One electron on the bare nuclei of C₅H₆ (SMILES C#CC(=C)C)

The 11 nuclei of C₅H₆ are fixed by this idealized Z-matrix, in bohr and degrees:
C1
C2 C1 2.25
C3 C2 2.7 C1 180
C4 C3 2.55 C2 119
C5 C3 2.85 C2 119 C4 180
H6 C1 2 C2 180
H7 C4 2.05 C3 122 C2 180
H8 C4 2.05 C3 122 C2 0
H9 C5 2.05 C3 112 C2 180
H10 C5 2.05 C3 110 C2 −60
H11 C5 2.05 C3 110 C2 60
One nonrelativistic electron in ℝ³ has H = −½Δ − Σ Zᵢ/rᵢ in atomic units. We enclose the deepest levels of this ion, C₅H₆³⁵⁺.

Bounds are rounded outwards (lower ones down, upper ones up). Percentages come from the printed numbers.

Near a nucleus Z, the other 10 attract by Φ + U₁ + U₂ + …, where the multipole Uₗ has the angular mean square (Mₗrˡ)²/(2l+1), so M₁ is the field. Its 1s level should be near e = −Z²/2 − Φ. Distances are shown rounded, but all sums use them unrounded.
C1: Φ = 6/2.25 + 6/4.95 + 6/6.58 + 6/6.80 + 1/2 + 1/8.56 + 1/6.57 + 1/8.66 + 2×1/7.04 ≈ 6.842, so e ≈ −24.842. The fields, 1.2 from C2, 0.25 from H6, 0.24 from C3, 0.14 from C4 and 6 more, combine to M₁ = 1.51; M₂ = 0.741 and M₃ = 0.186.
C2: Φ = 6/2.25 + 6/2.7 + 6/4.52 + 6/4.78 + 1/4.25 + 1/6.42 + 1/4.98 + 1/6.51 + 2×1/5.33 ≈ 8.590, so e ≈ −26.590. The fields, 1.2 from C1, 0.82 from C3, 0.29 from C4, 0.26 from C5 and 6 more, combine to M₁ = 0.177; M₂ = 0.928 and M₃ = 0.118.
C3: Φ = 6/4.95 + 6/2.7 + 6/2.55 + 6/2.85 + 1/6.95 + 2×1/4.03 + 1/4.09 + 2×1/4.04 ≈ 9.272, so e ≈ −27.272. The fields, 0.92 from C4, 0.82 from C2, 0.74 from C5, 0.24 from C1 and 6 more, combine to M₁ = 0.192; M₂ = 0.524 and M₃ = 0.288.
C4: Φ = 6/6.58 + 6/4.52 + 6/2.55 + 6/4.73 + 1/8.48 + 2×1/2.05 + 1/4.98 + 2×1/6.05 ≈ 7.486, so e ≈ −25.486. The fields, 0.92 from C3, 0.29 from C2, 0.27 from C5, 0.24 from H7 and 6 more, combine to M₁ = 1.34; M₂ = 0.469 and M₃ = 0.208.
C5: Φ = 6/6.80 + 6/4.78 + 6/2.85 + 6/4.73 + 1/8.70 + 1/5.19 + 1/6.61 + 3×1/2.05 ≈ 7.434, so e ≈ −25.434. The fields, 0.74 from C3, 0.27 from C4, 0.26 from C2, 0.24 from H9 and 6 more, combine to M₁ = 1.11; M₂ = 0.238 and M₃ = 0.203.

Cutting space into disjoint balls and their exterior, with Neumann conditions, lowers every level. For a nucleus alone in a ball of radius d, the slopes of hydrogen's regular s and p solutions at Zd give floors, in units of Z²: C (d = 0.9) has its first two levels above −0.504×36 and −0.183×36; H (d = 0.6) has no level under −2.557. In C3's ball the others attract by at most Σ Z/(distance − 0.9) ≈ 6/4.05 + 6/1.8 + 6/1.65 + 6/1.95 + 1/6.05 + 2×1/3.13 + 1/3.19 + 2×1/3.14, which rounds up to 13.3. The exterior's potential is harmonic, so it is lowest on some ball's surface. For each ball, here are that attraction, the floors under its first two levels, and the floor under the potential on its surface.
ball | others | first | second | surface
C1 | 9.7 | −27.9 | −16.3 | −16.4
C2 | 12.4 | −30.6 | −19.0 | −19.1
C3 | 13.3 | −31.5 | −19.9 | −20.0
C4 | 10.5 | −28.7 | −17.1 | −17.2
C5 | 10.4 | −28.6 | −17.0 | −17.1
H10 (the worst H) | 10.4 | −13.0 | – | −12.1
So at most 5 levels lie under ρ = −20, set by C3's surface, and the ground energy is at least −31.5, against −648 for the united atom.

With that count, Temple's lower bound lies about σ²/(−20 − e) under the energy of a trial function with variance σ². A plain 1s has σ² ≈ M₁²/Z² + 9M₂²/2Z⁴ + 45M₃²/Z⁶. The factor 1 + Σ Uₗ(1/(lZ²) + r/((l+1)Z)), over l ≤ L, cancels those multipoles and gains about 9M₁²/4Z⁴ + 15M₂²/2Z⁶ + 525M₃²/8Z⁸.
C1: σ² ≈ 1.51²/36 + 0.741²/288 + 0.186²/1037 ≈ 0.065, and with every remainder bounded it is at most 0.066, costing 0.066/4.84 = 0.014. Polarizing gains 0.0040 + 8.8×10⁻⁵ + 1.4×10⁻⁶, and leaves σ² ≤ 0.0029, 0.00029, 0.00022 for L = 1, 2, 3.
C2: σ² ≈ 0.177²/36 + 0.928²/288 + 0.118²/1037 ≈ 0.0039, and with every remainder bounded it is at most 0.0040, costing 0.0040/6.59 = 0.00061. Polarizing gains 5.4×10⁻⁵ + 0.00014 + 5.4×10⁻⁷, and leaves σ² ≤ 0.0032, 4.1×10⁻⁵, 2.8×10⁻⁵ for L = 1, 2, 3.
C3: σ² ≈ 0.192²/36 + 0.524²/288 + 0.288²/1037 ≈ 0.0021, and with every remainder bounded it is at most 0.0022, costing 0.0022/7.27 = 0.00030. Polarizing gains 6.4×10⁻⁵ + 4.4×10⁻⁵ + 3.2×10⁻⁶, and leaves σ² ≤ 0.0011, 9.6×10⁻⁵, 5.3×10⁻⁶ for L = 1, 2, 3.
C4: σ² ≈ 1.34²/36 + 0.469²/288 + 0.208²/1037 ≈ 0.051, and with every remainder bounded it is at most 0.051, costing 0.051/5.49 = 0.0093. Polarizing gains 0.0031 + 3.5×10⁻⁵ + 1.7×10⁻⁶, and leaves σ² ≤ 0.0013, 0.00018, 0.00011 for L = 1, 2, 3.
C5: σ² ≈ 1.11²/36 + 0.238²/288 + 0.203²/1037 ≈ 0.034, and with every remainder bounded it is at most 0.035, costing 0.035/5.43 = 0.0064. Polarizing gains 0.0021 + 9.1×10⁻⁶ + 1.6×10⁻⁶, and leaves σ² ≤ 0.00044, 0.00011, 5.7×10⁻⁵ for L = 1, 2, 3.

Lehmann's method treats the 5 functions together: if (H−λ)(H−ρ) is negative on the span of m of them, m levels lie between λ and ρ. Terms between sites are bounded by Cauchy–Schwarz. This and Ritz's upper bounds take 0.7 s of interval arithmetic. The table has each level's enclosure without polarization, its widths before rounding as L grows, and the best enclosure.
level | near | L=0 | widths at L=1, 2, 3 | best | width/Φ
1 | C3 | [−27.27268, −27.27238] | 0.0001, 1×10⁻⁵, 1×10⁻⁶ | [−27.272495, −27.272493] | 2×10⁻⁵%
2 | C2 | [−26.59090, −26.59027] | 0.0005, 9×10⁻⁶, 7×10⁻⁶ | [−26.590481, −26.590473] | 9×10⁻⁵%
3 | C4 | [−25.4957, −25.4864] | 0.0002, 3×10⁻⁵, 2×10⁻⁵ | [−25.48961, −25.48958] | 0.0004%
4 | C5 | [−25.4400, −25.4335] | 8×10⁻⁵, 2×10⁻⁵, 1×10⁻⁵ | [−25.43572, −25.43570] | 0.0003%
5 | C1 | [−24.856, −24.841] | 0.0006, 6×10⁻⁵, 5×10⁻⁵ | [−24.84579, −24.84573] | 0.0009%

The C levels spread over at least 2.42, from C3 up to C1. To more digits C1's e is in [−24.8416493, −24.8416492], so level 5 lies between 0.00408 and 0.00415 below it. The balls' −31.5 was 16% too low.